Weighted cluster bounds for the extended Hubbard model on the body-centred cubic lattice at n = 1

Spin-½ electrons move on an infinite three-dimensional lattice. The bond vectors, in the lattice basis, are (1,0,0), (0,1,0), (0,0,1), (1,1,1). Each site has eight bonds.

  H = Σ_bonds [−t T_ij + V q_i q_j] + Σ_sites (U/2) q_i²,

with T_ij = Σ_σ (c†_iσ c_jσ + h.c.) and q_i = n_i − 1. Here t = 1, V = 1 and U = 12. There is n = 1 electron per site, and e is the ground-state energy per site. How well do clusters of 2 to 9 sites bound e from below?

Bounds are rounded outwards (lower ones down, upper ones up), and levels are rounded down unless marked “about”. Gaps and percentages come from the printed numbers.

Single bonds. Sharing each site's terms equally among its bonds writes H as a sum of two-site operators h.
  4 per cell: h = −T_12 + q_1 q_2 + 0.75(q_1² + q_2²). Its covalent and even ionic singlets form [[0, −2], [−2, 0.5]]. With N = 0 to 4 electrons the lowest levels are 2.5, −0.25, 0.25 − 0.25√65 ≥ −1.7656, −0.25 and 2.5.
The minima add, so e ≥ 4 × (−1.7656) = −7.0624.

Upper bounds come from trial states. Uncorrelated sites, filled at random so as to minimize just the on-site terms, have energy 0. A Hartree–Fock state in a doubled cell (local spins up to 0.45, hardly any net spin) gives e ≤ −0.6368. Separate rods holding 7/12 of the bonds, in matrix-product states of bond dimension 50, give e ≤ −0.4302. A gap is the distance from a lower bound to −0.6368, relative to the energy 0.6368 gained over the uncorrelated sites.

Anderson's clusters. Averaging a ground state over the lattice's symmetries keeps its energy and gives equivalent terms equal means. So if a cluster operator h has the same total coefficient, for each type of term, as one cell of H, then e = ⟨h⟩, which is at least the lowest level λ of h over all sectors of particle number and Sᶻ. Particle–hole symmetry makes a chemical potential unnecessary. A cluster's means refer to the lowest state of h, or to a mixture if there are several. The table gives the lower bound on e when each total is shared equally, and when the shares are optimized. Sites are named by position, so 100 is the site at (1,0,0).
row | sites | shape | bonds | largest sector | equal weights | optimized | gap | seconds
(a) | 000 001 011 | path | 2 | 9 | −4.4030 | −4.0133 | 530% | <0.1
(b) | 000 001 011 111 | 4-ring | 4 | 36 | −2.7770 | −2.7770 | 336% | <0.1
(c) | 000 001 010 111 | star | 3 | 36 | −3.4961 | −2.8679 | 350% | <0.1
(d) | 000 001 010 011 111 | three 4-rings | 6 | 100 | −2.1513 | −2.0036 | 215% | 0.1
(e) | 000 001 011 101 112 | star | 4 | 100 | −3.0193 | −2.2478 | 253% | 0.1
(f) | 000 001 011 101 111 112 | six 4-rings | 8 | 400 | −1.8325 | −1.5807 | 148% | 0.4
(g) | 000 011 101 110 111 222 | star | 5 | 400 | −2.7149 | −1.8536 | 191% | 0.3
(h) | 000 001 010 011 101 111 112 | eight 4-rings | 10 | 1225 | −1.8378 | −1.5754 | 147% | 1
(i) | 000 011 101 111 121 211 222 | star | 6 | 1225 | −2.4982 | −1.5791 | 148% | 0.9
(j) | 000 001 010 011 100 101 110 111 | twelve 4-rings | 13 | 4900 | −1.7355 | −1.6330 | 156% | 4
(k) | 000 011 101 110 111 112 121 211 | star | 7 | 4900 | −2.3331 | −1.3763 | 116% | 4
(l) | 000 011 101 110 111 112 121 211 222 | star | 8 | 15876 | −2.2013 | −1.2200 | 92% | 52
With equal weights (e), (g), (h), (i), (k) and (l) each lose to some smaller cluster. Optimized, (f) with 6 sites beats every equal-weight row. At equal size, optimized (k) beats (j) despite having fewer bonds.

Number the sites as listed, from 1. Row (a) has bonds 12 23. Its optimized weights round to
  h = −4(T_12 + T_23)/2 + 0.59(q_1² + q_3²)/2 + 5.41 q_2² + 4(q_1 q_2 + q_2 q_3)/2.
With 0, 1, 2, … electrons the lowest levels are about 10.00, −0.40, −4.014, −4.013, −4.014, −0.40, 10.00. The proved minimum gives e ≥ −4.0136. A separate certificate, not shown, has less rounded coefficients, and its own minimum over all particle numbers gives −4.0133.

Row (d) has bonds 12 13 15 24 34 45. Its optimized weights round to
  h = −4(T_12 + T_13 + T_15 + T_24 + T_34 + T_45)/6 + 5.76(q_1² + q_4²)/2 + 0.24(q_2² + q_3² + q_5²)/3 + 4(q_1 q_2 + q_1 q_3 + q_1 q_5 + q_2 q_4 + q_3 q_4 + q_4 q_5)/6.
The levels are about 10.00, 4.47, −0.47, −2.005, −1.976, −2.003, −1.976, −2.005, −0.47, 4.47, 10.00. The proved minimum gives e ≥ −2.0046. A separate certificate with less rounded coefficients gives −2.0036.

Row (f) has bonds 12 15 23 24 26 35 45 56. Its optimized weights round to
  h = −4(T_12 + T_15 + T_23 + T_24 + T_26 + T_35 + T_45 + T_56)/8 + 0.25(q_1² + q_3² + q_4² + q_6²)/4 + 5.75(q_2² + q_5²)/2 + 4(q_1 q_2 + q_1 q_5 + q_2 q_3 + q_2 q_4 + q_2 q_6 + q_3 q_5 + q_4 q_5 + q_5 q_6)/8.
The levels are about 10.00, 4.66, −0.25, −1.583, −1.549, −1.547, −1.581, −1.547, −1.549, −1.583, −0.25, 4.66, 10.00. The proved minimum gives e ≥ −1.5835. A separate certificate with less rounded coefficients gives −1.5807.

Row (k) has bonds 15 25 35 45 56 57 58. In its certificate, h is the sum over rows of the coefficient times the average of the operators.
operators | equal share | mean at equal shares (uncertified) | optimized coefficient, rounded
q_i², total 6:
  q_1², q_2², q_3², q_4², q_6², q_7², q_8² | 7/8 | 0.10 | 0.5
  q_5² | 1/8 | 0.45 | 5.5
The terms that leave no choice add −4(T_15 + T_25 + T_35 + T_45 + T_56 + T_57 + T_58)/7 + 4(q_1 q_5 + q_2 q_5 + q_3 q_5 + q_4 q_5 + q_5 q_6 + q_5 q_7 + q_5 q_8)/7.
The levels are about 10.00, 0.25, −1.377, −1.32, −1.28, −1.28, −1.29, −1.33, −1.376, −1.33, −1.29, −1.28, −1.28, −1.32, −1.377, 0.25, 10.00. The proved minimum gives e ≥ −1.3772. A separate certificate with less rounded coefficients gives −1.3763. Equal weights let ⟨q_5²⟩ exceed ⟨q_1²⟩ by 0.35, and the optimum brings both to about 0.20.

Reweighting (k) gains 0.9568, or 56% of its gap at equal weights.

The gap 0.7395 of (k) splits among the terms of H by the difference of their uncertified means:
term | coefficient per site | mean in the bound | in the best trial state | part of the gap
T_ij | −4 | 0.5885 | 0.2861 | 1.210
q_i² | 6 | 0.1964 | 0.0914 | −0.630
q_i q_j | 4 | −0.0501 | −0.0102 | 0.160

Result: −1.2200 ≤ e ≤ −0.6368, a gap of 92%. The lower bound comes from row (l), by a separate certificate that is not shown.